# A lower bound that keeps the on-site repulsion, by freezing one spin at a time: the π electrons of S₃ as a chain with spacing 2.05 Å and an angle of 110°

S₃, as a chain with spacing 2.05 Å and an angle of 110°. We keep 4 electrons in 3 atom-centred combinations of RHF/6-31G orbitals, and freeze the other 44. They are 1 = p(S1), 2 = p(S2), 3 = p(S3). Only the Coulomb integrals (pp|qq) are kept, and the mean field of the others is included in h.

H = Σ h_pq E_pq + ½ Σ (pq|rs) (E_pq E_rs − δ_qr E_ps), where E_pq = a†_p↑ a_q↑ + a†_p↓ a_q↓. It is defined by these rounded integrals, in millihartree, with h_pq = h_qp and (pq|rs) = (qp|rs) = (rs|pq). Any others are zero.
h11 = −1125, h22 = −1296, h33 = −1125, h12 = −65, h13 = 3, h23 = −65
(11|11) = 474, (11|22) = 228, (11|33) = 149, (22|22) = 491, (22|33) = 228, (33|33) = 474

Proved bounds are rounded outwards, gaps and percentages come from the printed bounds, and a number after “at most” is rounded up. Means, estimates and other approximate numbers below are rounded one at a time, so a list of them can miss its exact total in the last digit, and one that shows as zero may just be small.

The aim is to bound the lowest energy E of 4 electrons from below, by an argument whose matrices have only one row for each orbital. Write n1 = E_11, T12 = E_12 + E_21 and so on, and |A|² = A†A.

## A trial state

For an upper bound use a Gutzwiller state ψ. Start from the determinant with these molecular orbitals, given as unnormalized combinations of orbitals 1 to 3:
two electrons in each of (10, 3, −1) and (−1, 3, 10)
Expand it in occupations of the original orbitals, and multiply each term by g_p for every doubly occupied p, with g = (0.2, 0.9, 0.2).
Summing exactly over its 9 determinants gives, for the occupations and the main hops,
⟨n1⟩ ≈ 1.26, ⟨n2⟩ ≈ 1.48, ⟨n3⟩ ≈ 1.26, ⟨T12⟩ ≈ 1.06, ⟨T23⟩ ≈ 1.06
The one-electron part of H has the mean −4893.29 and the repulsion 1515.68, both rounded up, so E ≤ −3377.6.

## Dropping the fluctuations

Measure the charges from round values near their means, δn = n − (1.2, 1.5, 1.3), and let W = ½ Σ (pp|qq) δn_p δn_q, summed over all p and q. Then
H − W = −2381.625 − 257.5 n1 − 235 n2 − 225 n3 − 65 T12 + 3 T13 − 65 T23
Call the matrix of this one-electron operator F. Its eigenvalues, rounded down and checked exactly, are −330.2, −244 and −143.4. The Coulomb matrix (pp|qq) is positive definite, so dropping W and filling the lowest levels gives Onsager's bound, E ≥ −2381.625 − 2·330.2 − 2·244 = −3530.025.

That is about 152.4 below the upper bound, and ⟨W⟩ in ψ accounts for 100.3 of it, because hopping keeps the charges fluctuating:
⟨δn1²⟩ ≈ 0.22, ⟨δn2²⟩ ≈ 0.33, ⟨δn3²⟩ ≈ 0.21

## How much on-site repulsion can be kept

The next argument can handle on-site terms ½ u_p δn_p², so take as much of them out of W as leaves the rest a sum of squares. Then Σ u_p c_p² can't exceed Σ (pp|qq) c_p c_q for any charges c that add up to zero. The tightest limits from moving one charge between two orbitals, along with the tightest for each orbital, are
u1 + u2 ≤ 509, u2 + u3 ≤ 509
W is smallest on a pattern of charges near c = (−1, 2, −1), which gives the limit u1 + 4 u2 + u3 ≤ 1386.
Each unit of u_p gains about ½ ⟨δn_p²⟩, and the estimates here use unrounded values. Equal values can go up to about 231, for an estimated gain of 88. By this estimate, it is better to spend where the fluctuation is largest for its coefficient in these limits. Within the limits from every possible c, we maximize a weighted sum of the √(u_p + ū), where ū is the limit for equal values. We try weighting by the fluctuations, and then by how fast each u_p raises the next argument's bound, and keep the u with the higher bound. Tuning numerically gives
u = (324, 180, 324), with an estimated gain of 99.
The δn add up to zero, so eliminate δn3 from W′ = W − ½ Σ u_p δn_p² and complete the square in each of the others in turn. The weights are about 1.0 and 2.3, both positive, so W′ ≥ 0, and dropping it leaves a Hubbard model.

## Freezing one spin at a time

Let z_p = n_p − 1 and s_pσ = 2 a†_pσ a_pσ − 1, which is ±1. Then ½ u_p z_p² = Δ_p (1 + s_p↑ s_p↓), with Δ = u/4. Following Langer and Mattis, give half of this interaction to each spin. The up electrons then move in a potential ±Δ_p that the down electrons set:
K↑ = Σ M_pq (a†_p↑ a_q↑ − ½ δ_pq), with M_pq = f_pq + δ_pq Δ_p s_p↓,
and likewise for K↓. Off the diagonal, f = F. On it, f_pp = F_pp − u_p z̄_p − μ − v_p, where z̄ = z − δn is roughly the mean of z, and μ is a chemical potential, which is tuned, and usually puts zero between the filled and empty eigenvalues of f, or near a half-filled one. The terms v_p z_p are held back to cancel ones that the squares will produce, so v is adjusted to match those, both before and after the squares are rounded. Take
Δ = (81, 45, 81)
z̄ = (0.2, 0.5, 0.3)
μ = −230
v = (−32.3, −18, −32.2)
Then f has the diagonal (−60, −77, −60). The constant gains tr F + Σ Δ + ½ Σ u z̄² + μ Σ z, and becomes −2381.625 − 717.5 + 207 + 43.56 − 230 = −3078.565. So
H ≥ K↑ + K↓ − 3078.565 − 32.3 z1 − 18 z2 − 32.2 z3

For two vectors χ and φ, let C = Σ χ_p a_p↑ and B = Σ (Mφ)_p a_p↑. The s_p↓ commute with every a_q↑, so B†B + BB† is just |Mφ|², and the terms with six fermion operators cancel between these two squares:
|wC + B|² + |wC† − B†|² = w² |χ|² + |Mφ|² + w ([C†, B] + [B†, C])
If the χ and φ run over dual bases, the commutators add up to 4K↑. Since s² = 1, |Mφ|² = φ·Qφ + 2 Σ Δ_p φ_p (fφ)_p s_p↓, where Q = f² + Δ². So, dividing by 4w and adding the two spins,
K↑ + K↓ ≥ −Σ (w |χ|² + φ·Qφ/w)/2 − Σ r_p z_p, with r_p = Δ_p Σ φ_p (fφ)_p/w,
where the unlabelled sums run over the basis, and each member has its own w > 0. Call the first sum the cost. The lower triangle of Q, rounded, is
1: 14395
2: 8710, 16404
3: 3865, 8710, 14395

## Choosing the basis

The simplest choice makes χ = φ each orbital in turn, with w = √Q_pp. The cost is then about 120 + 128 + 120 = 368, which would give about −3447 if the terms in z still cancelled. That wastes the off-diagonal part of Q. Replacing the basis vector φ⁽ᵏ⁾ by φ⁽ᵏ⁾ − x φ⁽ʲ⁾, and χ⁽ʲ⁾ by χ⁽ʲ⁾ + x χ⁽ᵏ⁾, keeps the bases dual. To second order it is best at x = Q_jk/(w_j (w_j + w_k)), where it gains Q_jk²/(2 w_j w_k (w_j + w_k)). These are the pairs with a Q_jk that is not rounded to zero, or the twelve largest if there are more, worked out from the unrounded Q.

| j, k | x | estimated gain |
| --- | --- | --- |
| 1, 2 | 0.29 | 10.0 |
| 1, 3 | 0.13 | 2.2 |
| 2, 3 | 0.27 | 10.0 |

No basis can bring the cost below the trace of √Q, which is about 345. That is reached when Σ w χχᵀ = √Q, so take the χ from completing squares in √Q, which to first order gives the x above. We choose the basis before the last adjustment of v, and so with a Q slightly different from the one shown. The dual vectors φ form a triangular matrix. Round it to one decimal, move entries below its diagonal by 0.1 where that lowers the cost, and drop those that gain almost nothing. The χ are then the exact duals of the φ, and are shown rounded. Each w is near √(φ·Qφ/|χ|²), and each cost (w |χ|² + φ·Qφ/w)/2 is rounded up.

| φ | χ | φ·Qφ | w | cost |
| --- | --- | --- | --- | --- |
| (1, 0, 0) | (1, 0.3, 0.09) | 14395 | 115 | 125.8 |
| (−0.3, 1, 0) | (0, 1, 0.3) | 12474 | 107 | 116.7 |
| (0, −0.3, 1) | (0, 0, 1) | 10645 | 103 | 103.2 |

They give r ≈ (−31.6, −18.7, −31.8). Since |z_p| ≤ 1, what is left of Σ (v_p − r_p) z_p is at least −1.8. Hence
E ≥ −3078.565 − 125.8 − 116.7 − 103.2 − 1.8 = −3426.065
which closes 68% of the gap between Onsager's bound and the upper bound.

## Where the slack is

The lower bound is at most 48.5 below the upper bound. Evaluating each nonnegative part in ψ shows where that slack lies.

| part | slack |
| --- | --- |
| W′, the repulsion that was dropped | 0.9 |
| the squares of the first row | 16.7 |
| the squares of the second row | 12.7 |
| the squares of the third row | 16.1 |
| rounding, and the leftover terms in z | 2.0 |
| rounding of the total and of the rows above | 0.1 |

## Result

So, rounding outwards, −3426.1 ≤ E ≤ −3377.6 is proved for this Hamiltonian. The window is 48.5 millihartree wide. Diagonalizing in floating point gives E ≈ −3377.8, which isn't part of the proof.

# The same method for one C–H σ bond and one C–N σ bond of adenine

Adenine (C₅H₅N₅, SMILES Nc1ncnc2[nH]cnc12, with its heavy atoms numbered from the left). Bond lengths in Å: C4–N5 1.32; C4–H13 1.08. We keep 4 electrons in 4 atom-centred combinations of RHF/6-31G orbitals, and freeze the other 66. They are 1 = sp(C4→N5), 2 = sp(N5→C4), 3 = sp(C4→H13), 4 = s(H13). Only the Coulomb integrals (pp|qq) and the larger exchange integrals (pq|pq) are kept, and the mean field of the others is included in h.

H = Σ h_pq E_pq + ½ Σ (pq|rs) (E_pq E_rs − δ_qr E_ps), where E_pq = a†_p↑ a_q↑ + a†_p↓ a_q↓. It is defined by these rounded integrals, in units of 10 millihartree, with h_pq = h_qp and (pq|rs) = (qp|rs) = (rs|pq). Any others are zero.
h11 = −204, h22 = −196, h33 = −206, h44 = −149, h12 = −61, h13 = −6, h14 = −4, h23 = −5, h24 = −7, h34 = −42
(11|11) = 82, (11|22) = 56, (11|33) = 66, (11|44) = 37, (22|22) = 98, (22|33) = 41, (22|44) = 27, (33|33) = 84, (33|44) = 50, (44|44) = 81
(13|13) = 6

The aim is to bound the lowest energy E of 4 electrons from below, by an argument whose matrices have only one row for each orbital.

## A trial state

For an upper bound use a Gutzwiller state ψ. Start from the determinant with these molecular orbitals, given as unnormalized combinations of orbitals 1 to 4:
two electrons in each of (19, 20, 0, 0) and (0, 0, 10, 7)
Expand it in occupations of the original orbitals, and multiply each term by g_p for every doubly occupied p, with g = (0.8, 0.9, 0.7, 1).
Summing exactly over its 16 determinants gives, for the occupations and the main hops,
⟨n1⟩ ≈ 0.91, ⟨n2⟩ ≈ 1.09, ⟨n3⟩ ≈ 1.15, ⟨n4⟩ ≈ 0.85, ⟨T12⟩ ≈ 1.97, ⟨T13⟩ ≈ 0.00, ⟨T23⟩ ≈ 0.00, ⟨T24⟩ ≈ 0.00, ⟨T34⟩ ≈ 1.95
The one-electron part of H has the mean −964.307 and the repulsion 306.002, both rounded up, so E ≤ −658.30.

## Dropping the fluctuations

Measure the charges from round values near their means, δn = n − (0.9, 1.1, 1.1, 0.9), and let W = ½ Σ (pp|qq) δn_p δn_q, summed over all p and q. Each exchange integral contributes ½ (pq|pq)(T_pq² − n_p − n_q) to H. Centre its square in the same way, and let
X = 3 T13²
Then
H − W − X = −452.715 − 6.7 n1 − 17.4 n2 − 9.1 n3 + 1.4 n4 − 61 T12 − 6 T13 − 4 T14 − 5 T23 − 7 T24 − 42 T34
Its eigenvalues, rounded down and checked exactly, are −77.2, −42.28, 38.11 and 49.55. The Coulomb matrix (pp|qq) is positive definite, so dropping W and X and filling the lowest levels gives Onsager's bound, E ≥ −452.715 − 2·77.2 − 2·42.28 = −691.675.

That is about 33.38 below the upper bound, and ⟨W⟩ in ψ accounts for 27.40 of it, because hopping keeps the charges fluctuating:
⟨δn1²⟩ ≈ 0.42, ⟨δn2²⟩ ≈ 0.42, ⟨δn3²⟩ ≈ 0.41, ⟨δn4²⟩ ≈ 0.41

## How much on-site repulsion can be kept

The next argument can handle on-site terms ½ u_p δn_p², so take as much of them out of W as leaves the rest a sum of squares. Then Σ u_p c_p² can't exceed Σ (pp|qq) c_p c_q for any charges c that add up to zero. The tightest limits from moving one charge between two orbitals, along with the tightest for each orbital, are
u1 + u2 ≤ 68, u1 + u3 ≤ 34, u3 + u4 ≤ 65
W is smallest on a pattern of charges near c = (3, −1, −3, 1), which gives the limit 9 u1 + u2 + 9 u3 + u4 ≤ 263.
Equal values can go up to about 13.0, for an estimated gain of 10.7. Tuning numerically gives
u = (6, 44, 6, 43), with an estimated gain of 20.4.
With these values, the rest of W is smallest on a pattern of charges near c = (−3, 2, 3, −2), which gives the limit 9 u1 + 4 u2 + 9 u3 + 4 u4 ≤ 470.
The δn add up to zero, so eliminate δn4 from W′ = W − ½ Σ u_p δn_p² and complete the square in each of the others in turn. The weights are about 20, 7.8 and 0.66, all positive, so W′ ≥ 0, and dropping it leaves a Hubbard model.

## Freezing one spin at a time

Take
Δ = (1.5, 11, 1.5, 10.75)
z̄ = (−0.1, 0.1, 0.1, −0.1)
μ = −6
v = (0.1, −1.5, −0.2, 1.7)
Then f has the diagonal (−0.2, −14.3, −3.5, 10). The constant gains tr F + Σ Δ + ½ Σ u z̄² + μ Σ z, and becomes −452.715 − 31.8 + 24.75 + 0.495 = −459.27. So
H ≥ K↑ + K↓ − 459.27 + 0.1 z1 − 1.5 z2 − 0.2 z3 + 1.7 z4

The lower triangle of Q, rounded, is
1: 3775
2: 943, 4120
3: 495, 749, 1840
4: 640, 484, −214, 2045

## Choosing the basis

The simplest choice makes χ = φ each orbital in turn, with w = √Q_pp. The cost is then about 61.4 + 64.2 + 42.9 + 45.2 = 213.7, which would give about −673.0 if the terms in z still cancelled. That wastes the off-diagonal part of Q. These are the pairs with a Q_jk that is not rounded to zero, or the twelve largest if there are more, worked out from the unrounded Q.

| j, k | x | estimated gain |
| --- | --- | --- |
| 1, 2 | 0.12 | 0.90 |
| 1, 3 | 0.08 | 0.45 |
| 1, 4 | 0.10 | 0.69 |
| 2, 3 | 0.11 | 0.95 |
| 2, 4 | 0.07 | 0.37 |
| 3, 4 | −0.06 | 0.13 |

No basis can bring the cost below the trace of √Q, which is about 210.3. That is reached when Σ w χχᵀ = √Q, so take the χ from completing squares in √Q, which to first order gives the x above.

| φ | χ | φ·Qφ | w | cost |
| --- | --- | --- | --- | --- |
| (1, 0, 0, 0) | (1, 0.1, 0.11, 0.099) | 3775 | 60 | 62.42 |
| (−0.1, 1, 0, 0) | (0, 1, 0.1, 0.09) | 3970 | 62 | 63.58 |
| (−0.1, −0.1, 1, 0) | (0, 0, 1, −0.1) | 1688 | 41 | 41.3 |
| (−0.1, −0.1, 0.1, 1) | (0, 0, 0, 1) | 1868 | 43 | 43.23 |

They give r ≈ (0.14, −1.52, −0.23, 1.73). Since |z_p| ≤ 1, what is left of Σ (v_p − r_p) z_p is at least −0.12. Hence
E ≥ −459.27 − 62.42 − 63.58 − 41.3 − 43.23 − 0.12 = −669.92
which closes 65% of the gap between Onsager's bound and the upper bound.

## Where the slack is

The lower bound is at most 11.62 below the upper bound.

| part | slack |
| --- | --- |
| W′, the repulsion that was dropped | 7.01 |
| X, the exchange squares | 3.04 |
| the squares of the first row | 0.63 |
| the squares of the second row | 0.10 |
| the squares of the third row | 0.47 |
| the squares of the fourth row | 0.21 |
| rounding, and the leftover terms in z | 0.15 |
| rounding of the total and of the rows above | 0.01 |

## Result

So −669.92 ≤ E ≤ −658.30 is proved for this Hamiltonian. The window is 11.62 wide (about 116 millihartree). Diagonalizing in floating point gives E ≈ −658.57, which isn't part of the proof.

# The same method for one C–H σ bond and one C–N σ bond of adenine with its C4–H13 bond stretched to 1.40 Å

Adenine (C₅H₅N₅, SMILES Nc1ncnc2[nH]cnc12, with its heavy atoms numbered from the left), with its C4–H13 bond stretched from 1.08 to 1.40 Å. Bond lengths in Å: C4–N5 1.32. We keep 4 electrons in 4 atom-centred combinations of RHF/6-31G orbitals, and freeze the other 66. They are 1 = sp(C4→N5), 2 = sp(N5→C4), 3 = sp(C4→H13), 4 = s(H13). Only the Coulomb integrals (pp|qq) and the larger exchange integrals (pq|pq) are kept, and the mean field of the others is included in h.

H = Σ h_pq E_pq + ½ Σ (pq|rs) (E_pq E_rs − δ_qr E_ps), where E_pq = a†_p↑ a_q↑ + a†_p↓ a_q↓. It is defined by these rounded integrals, in units of 10 millihartree, with h_pq = h_qp and (pq|rs) = (qp|rs) = (rs|pq). Any others are zero.
h11 = −196, h22 = −192, h33 = −195, h44 = −141, h12 = −61, h13 = −8, h14 = −2, h23 = −4, h24 = −4, h34 = −26
(11|11) = 82, (11|22) = 57, (11|33) = 62, (11|44) = 32, (22|22) = 98, (22|33) = 40, (22|44) = 25, (33|33) = 78, (33|44) = 43, (44|44) = 73
(13|13) = 6

The aim is to bound the lowest energy E of 4 electrons from below, by an argument whose matrices have only one row for each orbital.

## A trial state

For an upper bound use a Gutzwiller state ψ. Start from the determinant with these molecular orbitals, given as unnormalized combinations of orbitals 1 to 4:
two electrons in each of (39, 50, 1, −1) and (1, 0, 43, 50)
Expand it in occupations of the original orbitals, and multiply each term by g_p for every doubly occupied p, with g = (1, 0.75, 1, 0.55).
Summing exactly over its 36 determinants gives, for the occupations and the main hops,
⟨n1⟩ ≈ 0.91, ⟨n2⟩ ≈ 1.09, ⟨n3⟩ ≈ 1.10, ⟨n4⟩ ≈ 0.90, ⟨T12⟩ ≈ 1.97, ⟨T13⟩ ≈ 0.07, ⟨T34⟩ ≈ 1.90
The one-electron part of H has the mean −899.28 and the repulsion 285.12, both rounded up, so E ≤ −614.16.

## Dropping the fluctuations

Measure the charges from round values near their means, δn = n − (0.9, 1.1, 1.1, 0.9), and let W = ½ Σ (pp|qq) δn_p δn_q, summed over all p and q. Each exchange integral contributes ½ (pq|pq)(T_pq² − n_p − n_q) to H. Centre its square in the same way, and let
X = 3(T13 − 0.1)²
Then
H − W − X = −428.735 − 6.5 n1 − 15.4 n2 − 12.7 n3 − 8.2 n4 − 61 T12 − 7.4 T13 − 2 T14 − 4 T23 − 4 T24 − 26 T34
Its eigenvalues, rounded down and checked exactly, are −74.22, −34.52, 15.48 and 50.44. The Coulomb matrix (pp|qq) is positive definite, so dropping W and X and filling the lowest levels gives Onsager's bound, E ≥ −428.735 − 2·74.22 − 2·34.52 = −646.215.

That is about 32.06 below the upper bound, and ⟨W⟩ in ψ accounts for 25.57 of it, because hopping keeps the charges fluctuating:
⟨δn1²⟩ ≈ 0.43, ⟨δn2²⟩ ≈ 0.43, ⟨δn3²⟩ ≈ 0.35, ⟨δn4²⟩ ≈ 0.35

## How much on-site repulsion can be kept

The next argument can handle on-site terms ½ u_p δn_p², so take as much of them out of W as leaves the rest a sum of squares. Then Σ u_p c_p² can't exceed Σ (pp|qq) c_p c_q for any charges c that add up to zero. The tightest limits from moving one charge between two orbitals, along with the tightest for each orbital, are
u1 + u2 ≤ 66, u1 + u3 ≤ 36, u3 + u4 ≤ 65
W is smallest on a pattern of charges near c = (3, −1, −3, 1), which gives the limit 9 u1 + u2 + 9 u3 + u4 ≤ 277.
Equal values can go up to about 13.8, for an estimated gain of 10.8. Tuning numerically gives
u = (6, 45, 10, 35), with an estimated gain of 18.8.
With these values, the rest of W is smallest on a pattern of charges near c = (3, −2, −3, 2), which gives the limit 9 u1 + 4 u2 + 9 u3 + 4 u4 ≤ 472.
The δn add up to zero, so eliminate δn4 from W′ = W − ½ Σ u_p δn_p² and complete the square in each of the others in turn. The weights are about 25, 6.1 and 0.41, all positive, so W′ ≥ 0, and dropping it leaves a Hubbard model.

## Freezing one spin at a time

Take
Δ = (1.5, 11.25, 2.5, 8.75)
z̄ = (−0.1, 0.1, 0.1, −0.1)
μ = −10
v = (0.1, −1.4, −0.3, 1.3)
Then f has the diagonal (4, −8.5, −3.4, 4). The constant gains tr F + Σ Δ + ½ Σ u z̄² + μ Σ z, and becomes −428.735 − 42.8 + 24 + 0.48 = −447.055. So
H ≥ K↑ + K↓ − 447.055 + 0.1 z1 − 1.4 z2 − 0.3 z3 + 1.3 z4

The lower triangle of Q, rounded, is
1: 3798
2: 312, 3952
3: 292, 603, 765
4: 420, 244, 15, 789

## Choosing the basis

The simplest choice makes χ = φ each orbital in turn, with w = √Q_pp. The cost is then about 61.6 + 62.9 + 27.7 + 28.1 = 180.3, which would give about −627.4 if the terms in z still cancelled. That wastes the off-diagonal part of Q. These are the pairs with a Q_jk that is not rounded to zero, or the twelve largest if there are more, worked out from the unrounded Q.

| j, k | x | estimated gain |
| --- | --- | --- |
| 1, 2 | 0.04 | 0.10 |
| 1, 3 | 0.05 | 0.28 |
| 1, 4 | 0.08 | 0.57 |
| 2, 3 | 0.11 | 1.16 |
| 2, 4 | 0.04 | 0.19 |
| 3, 4 | 0.01 | 0.00 |

No basis can bring the cost below the trace of √Q, which is about 177.9. That is reached when Σ w χχᵀ = √Q, so take the χ from completing squares in √Q, which to first order gives the x above.

| φ | χ | φ·Qφ | w | cost |
| --- | --- | --- | --- | --- |
| (1, 0, 0, 0) | (1, 0, 0, 0.1) | 3798 | 61 | 61.94 |
| (0, 1, 0, 0) | (0, 1, 0.1, 0) | 3951.8 | 63 | 63.18 |
| (0, −0.1, 1, 0) | (0, 0, 1, 0) | 683.5 | 26 | 26.15 |
| (−0.1, 0, 0, 1) | (0, 0, 0, 1) | 742 | 27 | 27.25 |

They give r ≈ (0.112, −1.382, −0.288, 1.361). Since |z_p| ≤ 1, what is left of Σ (v_p − r_p) z_p is at least −0.11. Hence
E ≥ −447.055 − 61.94 − 63.18 − 26.15 − 27.25 − 0.11 = −625.685
which closes 64% of the gap between Onsager's bound and the upper bound.

## Where the slack is

The lower bound is at most 11.53 below the upper bound.

| part | slack |
| --- | --- |
| W′, the repulsion that was dropped | 6.74 |
| X, the exchange squares | 3.03 |
| the squares of the first row | 0.56 |
| the squares of the second row | 0.16 |
| the squares of the third row | 0.70 |
| the squares of the fourth row | 0.20 |
| rounding, and the leftover terms in z | 0.13 |
| rounding of the total and of the rows above | 0.01 |

## Result

So, rounding outwards, −625.69 ≤ E ≤ −614.16 is proved for this Hamiltonian. The window is 11.53 wide (about 115 millihartree). Diagonalizing in floating point gives E ≈ −614.37, which isn't part of the proof.

# The same method for 6 electrons in 5 orbitals of methylketene with its C2–H8 bond stretched to 2.05 Å

Methylketene (C₃H₄O, SMILES CC=C=O, with its heavy atoms numbered from the left), with its C2–H8 bond stretched from 1.08 to 2.05 Å. Bond lengths in Å: C2–C3 1.29. We keep 6 electrons in 5 atom-centred combinations of RHF/cc-pVDZ orbitals, and freeze the other 24. They are 1 = p(O), 2 = sp(C2→H8), 3 = s(H8), 4 = p(C2), 5 = p(C3). Only the Coulomb integrals (pp|qq) and the larger exchange integrals (pq|pq) are kept, and the mean field of the others is included in h.

H = Σ h_pq E_pq + ½ Σ (pq|rs) (E_pq E_rs − δ_qr E_ps), where E_pq = a†_p↑ a_q↑ + a†_p↓ a_q↓. It is defined by these rounded integrals, in units of 5 millihartree, with h_pq = h_qp and (pq|rs) = (qp|rs) = (rs|pq). Any others are zero.
h11 = −433, h22 = −429, h33 = −308, h44 = −405, h55 = −410, h14 = 9, h15 = −39, h23 = −24, h45 = −35
(11|11) = 164, (11|22) = 41, (11|33) = 29, (11|44) = 42, (11|55) = 77, (22|22) = 129, (22|33) = 62, (22|44) = 109, (22|55) = 65, (33|33) = 123, (33|44) = 50, (33|55) = 38, (44|44) = 122, (44|55) = 70, (55|55) = 131
(24|24) = 9

The aim is to bound the lowest energy E of 6 electrons from below, by an argument whose matrices have only one row for each orbital.

## A trial state

For an upper bound use a Gutzwiller state ψ. Start from the determinant with these molecular orbitals, given as unnormalized combinations of orbitals 1 to 5:
two electrons in each of (20, 0, 0, −3, 5), (0, 1, 1, 0, 0) and (0, 0, 0, 20, 11)
Expand it in occupations of the original orbitals, and multiply each term by g_p for every doubly occupied p, with g = (0.65, 0.55, 0.55, 0.55, 0.95).
Summing exactly over its 36 determinants gives, for the occupations and the main hops,
⟨n1⟩ ≈ 1.76, ⟨n2⟩ ≈ 1.00, ⟨n3⟩ ≈ 1.00, ⟨n4⟩ ≈ 1.30, ⟨n5⟩ ≈ 0.95, ⟨T15⟩ ≈ 1.01, ⟨T23⟩ ≈ 1.69, ⟨T24⟩ ≈ 0.00, ⟨T45⟩ ≈ 1.65
The one-electron part of H has the mean −2555.48 and the repulsion 967.71, both rounded up, so E ≤ −1587.77.

## Dropping the fluctuations

Measure the charges from round values near their means, δn = n − (1.8, 1, 1, 1.3, 0.9), and let W = ½ Σ (pp|qq) δn_p δn_q, summed over all p and q. Each exchange integral contributes ½ (pq|pq)(T_pq² − n_p − n_q) to H. Centre its square in the same way, and let
X = 4.5 T24²
Then
H − W − X = −1340.145 − 25.9 n1 − 33 n2 − 33.1 n3 − 14.3 n4 − 25 n5 + 9 T14 − 39 T15 − 24 T23 − 35 T45
Its eigenvalues, rounded down and checked exactly, are −71.67, −57.06, −28.37, −9.05 and 34.83. The Coulomb matrix (pp|qq) is positive definite, so dropping W and X and filling the lowest levels gives Onsager's bound, E ≥ −1340.145 − 2·71.67 − 2·57.06 − 2·28.37 = −1654.345.

That is about 66.58 below the upper bound, and ⟨W⟩ in ψ accounts for 46.25 of it, because hopping keeps the charges fluctuating:
⟨δn1²⟩ ≈ 0.20, ⟨δn2²⟩ ≈ 0.23, ⟨δn3²⟩ ≈ 0.23, ⟨δn4²⟩ ≈ 0.34, ⟨δn5²⟩ ≈ 0.41

## How much on-site repulsion can be kept

The next argument can handle on-site terms ½ u_p δn_p², so take as much of them out of W as leaves the rest a sum of squares. Then Σ u_p c_p² can't exceed Σ (pp|qq) c_p c_q for any charges c that add up to zero. The tightest limits from moving one charge between two orbitals, along with the tightest for each orbital, are
u1 + u5 ≤ 141, u2 + u3 ≤ 128, u2 + u4 ≤ 33, u2 + u5 ≤ 130, u4 + u5 ≤ 113
Equal values can go up to about 15.5, for an estimated gain of 10.9. Tuning numerically gives
u = (82, 4, 100, 16, 44), with an estimated gain of 32.0.
With these values, the rest of W is smallest on a pattern of charges near c = (1, 0, −1, 1, −1), which gives the limit u1 + u3 + u4 + u5 ≤ 248.
The δn add up to zero, so eliminate δn5 from W′ = W − ½ Σ u_p δn_p² and complete the square in each of the others in turn. The weights are about 7.5, 34, 0.99 and 1.5, all positive, so W′ ≥ 0, and dropping it leaves a Hubbard model.

## Freezing one spin at a time

Take
Δ = (20.5, 1, 25, 4, 11)
z̄ = (0.8, 0, 0, 0.3, −0.1)
μ = −26
v = (−15.3, −0.2, −1, −0.6, 0.6)
Then f has the diagonal (−50.2, −6.8, −6.1, 7.5, 4.8). The constant gains tr F + Σ Δ + ½ Σ u z̄² + μ Σ z, and becomes −1340.145 − 131.3 + 61.5 + 27.18 − 26 = −1408.765. So
H ≥ K↑ + K↓ − 1408.765 − 15.3 z1 − 0.2 z2 − z3 − 0.6 z4 + 0.6 z5

The lower triangle of Q, rounded, is
1: 4542
2: 0, 623
3: 0, 310, 1238
4: 981, 0, 0, 1378
5: 1456, 0, 0, −782, 2890

## Choosing the basis

The simplest choice makes χ = φ each orbital in turn, with w = √Q_pp. The cost is then about 67.4 + 25.0 + 35.2 + 37.1 + 53.8 = 218.5, which would give about −1627.3 if the terms in z still cancelled. That wastes the off-diagonal part of Q. These are the pairs with a Q_jk that is not rounded to zero, or the twelve largest if there are more, worked out from the unrounded Q.

| j, k | x | estimated gain |
| --- | --- | --- |
| 1, 4 | 0.14 | 1.84 |
| 1, 5 | 0.18 | 2.41 |
| 2, 3 | 0.21 | 0.91 |
| 4, 5 | −0.23 | 1.68 |

No basis can bring the cost below the trace of √Q, which is about 208.5. That is reached when Σ w χχᵀ = √Q, so take the χ from completing squares in √Q, which to first order gives the x above.

| φ | χ | φ·Qφ | w | cost |
| --- | --- | --- | --- | --- |
| (1, 0, 0, 0, 0) | (1, 0, 0, 0.2, 0.22) | 4542 | 65 | 70.32 |
| (0, 1, 0, 0, 0) | (0, 1, 0.2, 0, 0) | 623.2 | 24 | 25.47 |
| (0, −0.2, 1, 0, 0) | (0, 0, 1, 0, 0) | 1139.3 | 34 | 33.76 |
| (−0.2, 0, 0, 1, 0) | (0, 0, 0, 1, −0.4) | 1168 | 32 | 36.81 |
| (−0.3, 0, 0, 0.4, 1) | (0, 0, 0, 0, 1) | 1785.4 | 42 | 42.26 |

They give r ≈ (−15.293, −0.150, −0.956, −0.609, 0.655). Since |z_p| ≤ 1, what is left of Σ (v_p − r_p) z_p is at least −0.17. Hence
E ≥ −1408.765 − 70.32 − 25.47 − 33.76 − 36.81 − 42.26 − 0.17 = −1617.555
which closes 55% of the gap between Onsager's bound and the upper bound.

## Where the slack is

The lower bound is at most 29.79 below the upper bound.

| part | slack |
| --- | --- |
| W′, the repulsion that was dropped | 14.29 |
| X, the exchange squares | 4.50 |
| the squares of the first row | 3.42 |
| the squares of the second row | 3.51 |
| the squares of the third row | 1.25 |
| the squares of the fourth row | 1.52 |
| the squares of the fifth row | 1.09 |
| rounding, and the leftover terms in z | 0.20 |
| rounding of the total and of the rows above | 0.01 |

## Result

So, rounding outwards, −1617.56 ≤ E ≤ −1587.77 is proved for this Hamiltonian. The window is 29.79 wide (about 149 millihartree). Diagonalizing in floating point gives E ≈ −1588.62, which isn't part of the proof.